A quantum dot of 21 unit cubes in four layers

Layer 1:
· · · · ·
· · · · ·
· · A · ·
· · · · ·
· · · · ·

Layer 2:
· B C · ·
· · D · ·
E F G H ·
I · · J ·
· · · · ·

Layer 3:
· · · · ·
· · · · ·
K L M N ·
· O P Q R
· · · S ·

Layer 4:
· · · · ·
· · T · ·
· · U · ·
· · · · ·
· · · · ·

Layers are stacked along z, with x to the right and y up the page. Bound the lowest eigenvalue λ of the continuum −∇² in the union of A to U, with ψ = 0 on its surface. Where is the coarse lower bound's slack?

Bounds are rounded outwards (lower ones down, upper ones up). Gaps come from the printed bounds.

Enlarging the dot lowers λ, so the enclosing 5×5×4 box gives λ ≥ π²(1/25 + 1/25 + 1/16) ≥ 1.406. The ball of the same volume 21, with a radius just under 1.7115, lies lower too (Faber–Krahn), so λ ≥ π²/1.7115² ≥ 3.369. Along a wall-to-wall chord of length ℓ, the kinetic energy is at least π²/ℓ² per unit probability. Summed over the axis-parallel chords through a point, 1/ℓ² is 1/16 + 1/16 + 1/9 = 17/72 in G; 1/16 + 1/16 + 1/4 = 3/8 in M; 1/16 + 1/9 + 1/4 = 61/144 in N and Q; 1/16 + 1/4 + 1/4 = 9/16 in E, H and L; 1/16 + 1/4 + 1 = 21/16 in F, K, O, P and U; 1/9 + 1/4 + 1 = 49/36 in C; and no less in A, B, D, I, J, R, S and T. So λ ≥ 17π²/72 ≥ 2.330.

A plane section, which costs at least its own lowest level (certified separately), can replace two of the chords. Each cube then pays for its section and for the chord normal to it.

normal | sections and their lower bounds | a cheapest cube | λ ≥
x | HJNQS 4.69; ACDGMPTU 7.08; EIK, FLO 9.58; B, R 19.73 | H: 4.69 + π²/16 | 5.30
y | AEFGHKLMNU 2.70; JOPQR 8.03; BC 12.33; D, I, S, T 19.73 | G: 2.70 + π²/9 | 3.79
z | KLMNOPQRS 3.30; BCDEFGHIJ 7.54; TU 12.33; A 19.73 | M: 3.30 + π²/16 | 3.91

The inscribed 4×1×2 box EFGHKLMN gives λ ≤ 21π²/16 ≤ 12.96. A better trial state mixes the normalized ground states of four boxes, each extended by zero: u₁ on EFGHKLMN (4×1×2, level 12.96), u₂ on LMNOPQ (3×2×1, level 13.44), u₃ on HJNQ (1×2×2, level 14.81) and u₄ on AGMU (1×1×4, level 20.36). Where they overlap, (∫uᵢuⱼ, ∫∇uᵢ·∇uⱼ) is (0.321, 1.79) for u₁u₂; (0.144, 0.800) for u₁u₃; (0.491, 5.47) for u₁u₄; (0.214, 1.30) for u₂u₃; (0.249, 1.05) for u₂u₄. These are rounded to the safe side, and ψ = 10u₁ + 10u₂ + 5u₃ + 2u₄ has ∫ψ² ≥ 358.6 and ∫|∇ψ|² ≤ 3920.49, so λ ≤ 10.94.

Hersch's method gives each shared face its own number p, and adds p∫ψ² over that face to the energy on one side and −p∫ψ² on the other, which changes nothing in total. Each cube then separates into intervals with these Robin coefficients at their ends (∞ at walls), and λ is at least the lowest cube's level. The table gives each interval's two coefficients and its ground state, with rounded constants and coordinates measured within the cube, and adds up the exact levels, each rounded down.

cube | x ends: ground state | y | z | level ≥
A | (∞, ∞): sin(πx) | (∞, ∞): sin(πy) | (∞, −3.4): sinh(3.39z) | 9.86 + 9.86 − 11.51 = 8.21
B | (∞, −3.4): sinh(3.39x) | (∞, ∞): sin(πy) | (∞, ∞): sin(πz) | −11.51 + 9.86 + 9.86 = 8.21
C | (3.4, ∞): sin(2.51(1−x)) | (−2.8, ∞): sinh(2.78(1−y)) | (∞, ∞): sin(πz) | 6.28 − 7.72 + 9.86 = 8.42
D | (∞, ∞): sin(πx) | (−3.4, 2.8): cosh(3.40(1−y) + 1.2) | (∞, ∞): sin(πz) | 9.86 − 11.57 + 9.86 = 8.15
E | (∞, −1.1): sinh(0.553x) | (3.4, ∞): sin(2.51(1−y)) | (∞, −0.1): sin(1.50z) | −0.31 + 6.28 + 2.26 = 8.23
F | (1.1, −1.4): cosh(1.42x + 1.0) | (∞, ∞): sin(πy) | (∞, −0.9): sin(0.542z) | −2.02 + 9.86 + 0.29 = 8.13
G | (1.4, 0.1): cos(1.03x − 0.94) | (∞, 3.4): sin(2.51y) | (3.4, −0.5): sin(0.773z + 0.22) | 1.06 + 6.28 + 0.59 = 7.93
H | (−0.1, ∞): sin(1.50(1−x)) | (1.2, ∞): sin(2.09(1−y)) | (∞, −0.5): sin(1.17z) | 2.26 + 4.37 + 1.35 = 7.98
I | (∞, ∞): sin(πx) | (∞, −3.4): sinh(3.39y) | (∞, ∞): sin(πz) | 9.86 − 11.51 + 9.86 = 8.21
J | (∞, ∞): sin(πx) | (∞, −1.2): sinh(0.790y) | (∞, −1.4): sinh(1.14z) | 9.86 − 0.63 − 1.31 = 7.92
K | (∞, −2.2): sinh(2.14x) | (∞, ∞): sin(πy) | (0.1, ∞): sin(1.63(1−z)) | −4.58 + 9.86 + 2.66 = 7.94
L | (2.2, −1.1): sinh(0.991x + 0.49) | (1.7, ∞): sin(2.22(1−y)) | (0.9, ∞): sin(1.99(1−z)) | −0.99 + 4.94 + 3.97 = 7.92
M | (1.1, 0.3): cos(1.07x − 0.80) | (1.5, ∞): sin(2.17(1−y)) | (0.5, 2.8): sin(1.43(1−z) + 0.47) | 1.14 + 4.72 + 2.05 = 7.91
N | (−0.3, ∞): sin(1.35(1−x)) | (0.2, ∞): sin(1.69(1−y)) | (0.5, ∞): sin(1.84(1−z)) | 1.82 + 2.85 + 3.37 = 8.04
O | (∞, −0.8): sin(0.759x) | (∞, −1.7): sinh(1.55y) | (∞, ∞): sin(πz) | 0.57 − 2.42 + 9.86 = 8.01
P | (0.8, −0.6): sinh(0.513x + 0.76) | (∞, −1.5): sinh(1.29y) | (∞, ∞): sin(πz) | −0.27 − 1.66 + 9.86 = 7.93
Q | (0.6, 3.4): sin(1.52(1−x) + 0.42) | (3.4, −0.2): sin(1.08y + 0.31) | (1.4, ∞): sin(2.15(1−z)) | 2.32 + 1.16 + 4.61 = 8.09
R | (−3.4, ∞): sinh(3.39(1−x)) | (∞, ∞): sin(πy) | (∞, ∞): sin(πz) | −11.51 + 9.86 + 9.86 = 8.21
S | (∞, ∞): sin(πx) | (∞, −3.4): sinh(3.39y) | (∞, ∞): sin(πz) | 9.86 − 11.51 + 9.86 = 8.21
T | (∞, ∞): sin(πx) | (−3.4, ∞): sinh(3.39(1−y)) | (∞, ∞): sin(πz) | 9.86 − 11.51 + 9.86 = 8.21
U | (∞, ∞): sin(πx) | (∞, 3.4): sin(2.51y) | (−2.8, ∞): sinh(2.78(1−z)) | 9.86 + 6.28 − 7.72 = 8.42

Hence λ ≥ 7.91, set by M, which beats the planes' 5.30. Subdividing tightens this. Each row below uses the optimal p on its grid for the lower bound, and Rayleigh–Ritz with piecewise triquadratic functions for the upper one. Graded parts grow as 1:3:5 from both ends.

parts per side | numbers p | functions | lower | upper | gap/upper | time
1 | 26 | 53 | 8.00 | 9.62 | 17% | 20 ms
2 equal | 356 | 819 | 8.39 | 9.39 | 11% | 70 ms
4 equal | 3440 | 8519 | 8.80 | 9.29 | 5.3% | 0.9 s
4 graded | 3440 | 8519 | 8.92 | 9.26 | 3.7% | 1.0 s
6 graded | 12276 | 31163 | 9.06 | 9.24 | 1.9% | 8.9 s

With undivided cubes, the best p makes all 21 levels equal, and their Lagrange multipliers act as probabilities. On the best trial state the 21 inequalities have a total slack of 9.24 − 8.00 ≈ 1.2. The shares, uncertified, are:

cube | multiplier | trial probability | slack
M | 26.4% | 28.4% | 29.3%
N | 12.4% | 15.7% | 7.3%
G | 15.3% | 12.6% | 20.2%
Q | 11.9% | 11.0% | 13.0%
H | 8.9% | 8.5% | 10.5%
P | 8.1% | 8.0% | 4.4%
L | 5.5% | 6.6% | 5.6%
J | 3.7% | 2.9% | 2.8%
F | 2.5% | 2.6% | 1.0%
O | 1.4% | 1.6% | 0.7%
U | 1.2% | 0.7% | 2.7%
D | 1.3% | 0.5% | 1.1%
R | 0.4% | 0.2% | 0.5%
the other eight together | 1.0% | 0.7% | 0.9%